How a Zeeman field on C3 polarizes the rest of the triaminocyclopropenyl cation

The triaminocyclopropenyl cation, C₃H₆N₃⁺, is the planar ring C(NH₂)–C(NH₂)–C(NH₂), numbered 1 to 3 in that order, with N4 on C1, N5 on C2 and N6 on C3. The ring atoms lie on a circle in the yz plane, with z pointing from its centre to C1 and numbers increasing from +z towards +y, and outside bonds are radial (120° angles within substituents). Its bonds, and their symmetric copies, are C1–C2 = 1.39, C1–N4 = 1.33 and N–H = 1.01 Å. Ĥ is the Coulomb Hamiltonian of 8 π electrons (36 more are frozen) in 6 orbitals: π₁² π₂² π₃² π₄² of Hartree–Fock (RHF) in cc-pVDZ, and the 2 virtual π combinations closest to the STO-3G space. Its rounded integrals define a finite-basis problem, not the continuum one. Energies are in Eh, with totals counted from E(RHF) = −280.214 Eh. The Fock levels are π₁ −0.786, π₂ −0.662, π₃ −0.662, π₄ −0.499, π₅ 0.117 and π₆ 0.117. Percentages are uncertified weights of vectors in excitations i → a of the RHF determinant (only the largest are listed).

ψ is the lowest of 57 ¹A₁ states (in C₂v), with energy E₀. Let O_b be the π spin S_z on atom b, in Löwdin-orthogonalized projections of the valence STO-3G functions. Adding −εO_a to Ĥ, where a is C3, changes ⟨O_b⟩ by εR_b to first order. Bound R_b, first when b is N6. Bounds are rounded outwards. Widths are taken from the printed bounds; other table entries, intermediate steps and diagnostics use unrounded values.

As an exception, the self-response's ratio to the uncoupled one comes from the printed numbers. Its range is rounded outwards.

R_b = 2⟨f|K⁻¹|g⟩, where K = Ĥ − E₀, and f and g are O_aψ and O_bψ, both triplets. An untimed diagonalization, then verified, supplies ψ and the gap in K ⪰ Δ for each symmetry in which f has a part:
symmetry | states | lowest state | Δ | f consists of | ‖f‖ | ‖g‖ | ⟨f, g⟩
³A₁ | 49 | 94% π₄ → π₆ | 0.287 | 40% π₂ → π₅ and 37% π₁ → π₆ | 0.2217 | 0.1644 | −0.0218
³B₂ | 56 | 94% π₄ → π₅ | 0.287 | 58% π₁ → π₅ and 26% π₄ → π₅ | 0.3079 | 0.1688 | −0.0129

For any x and y, with residuals r = f − Kx and s = g − Ky, J = ⟨f, y⟩ + ⟨x, s⟩ is off by ⟨r|K⁻¹|s⟩. As ‖2K⁻¹ − 1/Δ‖ ≤ 1/Δ, R_b lies in 2J + (⟨r, s⟩ ± ‖r‖‖s‖)/Δ, summed over symmetries (Barnsley–Robinson). With x = y = 0 this is (−0.02184 ± 0.2217×0.1644)/0.287 + (−0.01292 ± 0.3079×0.1688)/0.287 ≈ [−0.43, 0.19]. Taking x = f/ω, with f's mean excitation energy ω = 0.405 and 0.398, and y likewise, gives −0.1078 + (1.639×10⁻⁵ ± 0.04773×0.02509)/0.287 + (0.0001436 ± 0.08027×0.03755)/0.287 ≈ [−0.122, −0.092]. Later rows make J stationary in larger spaces: the span of O_cψ over all atoms c, or excitations of the determinant. Widths are relative to the uncertified R_b = −0.0998.
x and y | dimension | ms | 2J | centre shift | ± | R_b | relative width | R_a
x = y = 0 | 0 | 1 | 0 | −0.121 | 0.308 | [−0.43, 0.19] | 621% | [0.00, 1.01]
x ∝ f, y ∝ g | 2 | 1 | −0.1078 | 0.0006 | 0.0147 | [−0.122, −0.092] | 30% | [0.719, 0.781]
span of all O_cψ | 5 | 2 | −0.1009 | 0.0003 | 0.0065 | [−0.108, −0.093] | 15% | [0.745, 0.780]
singles | 8 | 1 | −0.09 | −0.021 | 0.059 | [−0.17, −0.05] | 120% | [0.72, 0.89]
up to doubles | 42 | 1 | −0.0927 | −0.0175 | 0.0471 | [−0.158, −0.063] | 95% | [0.73, 0.88]
up to triples | 90 | 1 | −0.099808 | −0.000126 | 0.000246 | [−0.10019, −0.09968] | 0.51% | [0.76228, 0.76319]

2J is no bound off the diagonal: it is too high in the row 'singles' and too low in 'x ∝ f, y ∝ g'. The 5 vectors made from the correlated ψ give an interval 6.3 times narrower than the 42 excitations of the determinant.

For all atoms, beside the uncertified sum over uncoupled RHF orbitals:
b | bonds from C3 | ⟨f, g⟩ | uncoupled | x ∝ f, y ∝ g | span of all O_cψ | up to triples | first of all the trial spaces to fix the sign
C3 | 0 | 0.1440 | 0.313 | [0.719, 0.781] | [0.745, 0.780] | [0.76228, 0.76319] | x ∝ f, y ∝ g
C1, C2 | 1 | −0.0457 | −0.098 | [−0.280, −0.218] | [−0.272, −0.237] | [−0.25533, −0.25443] | x ∝ f, y ∝ g
N6 | 1 | −0.0348 | −0.059 | [−0.122, −0.092] | [−0.108, −0.093] | [−0.10019, −0.09968] | x ∝ f, y ∝ g
N4, N5 | 2 | −0.0089 | −0.029 | [−0.089, −0.058] | [−0.084, −0.069] | [−0.07677, −0.07627] | x ∝ f, y ∝ g

Alternation of the sign with the number of bonds provably fails at N4. By the best bounds on R_a, the self-response is 2.43 to 2.44 times the uncoupled one.